Free energy of the repulsive lattice gas on the trellis lattice with two types of bond

The infinite trellis lattice has sites A and B in each cell (x,y). With a bare letter meaning cell 0, the bonds of type 1 are the translates of A–A(1,0), A–B(0,−1) and B–B(1,0); those of type 2 are the translates of A–B and A–B(−1,0). Each site holds n = 0 or 1 particles. The Boltzmann weight has a factor (3/5)^(nᵢnⱼ) for each bond of type 1, (1/2)^(nᵢnⱼ) for each bond of type 2 and 2^nᵢ for each site. Z sums these weights on a box of N sites with free boundaries. Bound p = lim (ln Z)/N, which is −βf per site.

Bounds are rounded outwards (lower ones down, upper ones up). Gaps and percentages come from the printed numbers, unless stated otherwise.

Give the states 0, 1 independent probabilities (11/18, 7/18) on every site. By Gibbs–Bogoliubov, p is at least any state's entropy plus its mean log weight, here 0.6682 + 0.2269 ln(3/5) + 0.1512 ln(1/2) + (7/18) ln 2, so p ≥ 0.7170.

Order the sites by y, then x, then letter, and write the weight as a product of one factor W per site, which depends on that site and on a few earlier ones, its shield. Summing over the last site turns its W into a number R(shield), and so on backwards, so each site multiplies Z by between min R and max R. Moving a positive factor from some sites in one W to their translates in another leaves p unchanged, and can make R more even. Each site is numbered 0, and its shield 1, 2, … is the first k of its list, but always includes those before the semicolon, with which it interacts.
A: B(−1,0), A(−1,0), B(0,−1); B(1,−1), B(2,−1), B(3,−1), B(4,−1), B(−2,0), B(5,−1), B(−3,0), B(6,−1)
B: A, B(−1,0); B(1,−1), B(2,−1), B(3,−1), B(−2,0), B(4,−1), B(−3,0), B(5,−1), B(−4,0), B(6,−1)

With nothing moved, only the sites that interact with site 0 matter.
A: W = (3/5)^(n₀n₂ + n₀n₃) · (1/2)^(−n₀ + n₀n₁), so R(000) = 1 + 2 = 3, R(001) = R(010) = 1 + 6/5 = 11/5, R(011) = 1 + 18/25 = 43/25, R(100) = 2, R(101) = R(110) = 1 + 3/5 = 8/5, R(111) = 1 + 9/25 = 34/25.
B: W = (3/5)^(n₀n₂) · (1/2)^(−n₀ + n₀n₁), so R(00) = 1 + 2 = 3, R(01) = 1 + 6/5 = 11/5, R(10) = 2, R(11) = 1 + 3/5 = 8/5.
Hence 34/25 × 8/5 ≤ e^(2p) ≤ 3 × 3, and 0.388 ≤ p ≤ 1.099.

At k = 2, move factors from 2 of A to 0 of A; 1 of A to 0 of B; 3 of A to 0 of B; 1 of B to 0 of A; 2 of B to 0 of B and 1,2 of B to 0,1 of A.
A: W = (3/5)^(n₀n₂ + n₀n₃) · (1/2)^(−n₀ + n₀n₁) · (34/41)^(n₀ − n₂) · (91/73)^n₁ · (61/51)^n₃ · (23/31)^n₀ · (51/47)^(n₀n₁), so R(000) = 1 + 1.231 = 2.231, R(001) = 2.079, R(010) = 2.096, R(011) = 2.081, R(100) = 1.247 + 0.832 = 2.079, R(101) = 2.088, R(110) = 2.105, R(111) = 2.230.
B: W = (3/5)^(n₀n₂) · (1/2)^(−n₀ + n₀n₁) · (73/91)^n₀ · (51/61)^n₀ · (31/23)^n₁ · (23/29)^(n₀ − n₂) · (47/51)^(n₁n₂), so R(00) = 1 + 1.064 = 2.064, R(01) = 1.261 + 0.805 = 2.066, R(10) = 1.348 + 0.717 = 2.065, R(11) = 1.566 + 0.500 = 2.066.
Hence, rounding outwards, 2.078 × 2.063 ≤ e^(2p) ≤ 2.231 × 2.066, and 0.727 ≤ p ≤ 0.765.

Next, arbitrary moved factors are optimized for each side separately, the lower one by a local search. The upper bound is then the Markov entropy decomposition, which replaces the entropy per site by that of a site given its shield. Gaps are relative to Δ = p − 0.6749, the gain over uniformly random states, which is 0.0639 at the midpoint of the best bounds.
k | shield states | p ≥ | p ≤ | gap/Δ | time
2 | 12 | 0.730 | 0.747 | 27% | 0.2 s
3 | 16 | 0.734 | 0.745 | 17% | 0.1 s
4 | 32 | 0.73840 | 0.73923 | 1.3% | 0.1 s
5 | 64 | 0.73879 | 0.73890 | 0.17% | 0.2 s
7 | 256 | 0.738836 | 0.738853 | 0.027% | 0.3 s
9 | 1,024 | 0.7388448 | 0.7388460 | 0.0019% | 2 s
11 | 4,096 | 0.73884529 | 0.73884559 | 0.00047% | 34 s

Adding B(1,−1) for A and B(2,−1) for B at k = 4 divides the gap by 13, while adding B(1,−1) for B at k = 3 removes 35% of it. The Bethe approximation, 0.7416, lies 4.3% of Δ above the best upper bound. At k = 7, the upper bound is 1.099 with nothing moved, 0.7771 with one-site factors, 0.739214 with pairs, 0.738864 with triples and 0.738853 with four-site factors, as with all factors. Leaving one site that doesn't interact with site 0 out of a k = 7 shield raises the unrounded upper bound by these shares of Δ: for A, B(1,−1) 8.1%, B(2,−1) 0.42%, B(3,−1) 0.0061%, B(4,−1) 0.0040%; for B, B(1,−1) 12%, B(2,−1) 1.9%, B(3,−1) 0.39%, B(−2,0) 0.071%, B(4,−1) 0.031%.

The local distribution that attains the k = 11 upper bound has, uncertified, ⟨nᵢnⱼ⟩ = 0.131 on type 1, ⟨nᵢnⱼ⟩ = 0.126 on type 2 and ⟨nᵢ⟩ = 0.396, against 0.151, 0.151 and 0.389 in the product state. With the weight 2^(nᵢ) changed to w^(nᵢ), w = 1000/501 gives p ≤ 0.73805524 and w = 501/250 gives p ≤ 0.73963648. As p is convex in ln w, with slope ⟨nᵢ⟩, chords to p ≥ 0.73884529 prove 0.39541 ≤ ⟨nᵢ⟩ ≤ 0.39600, averaged over sites.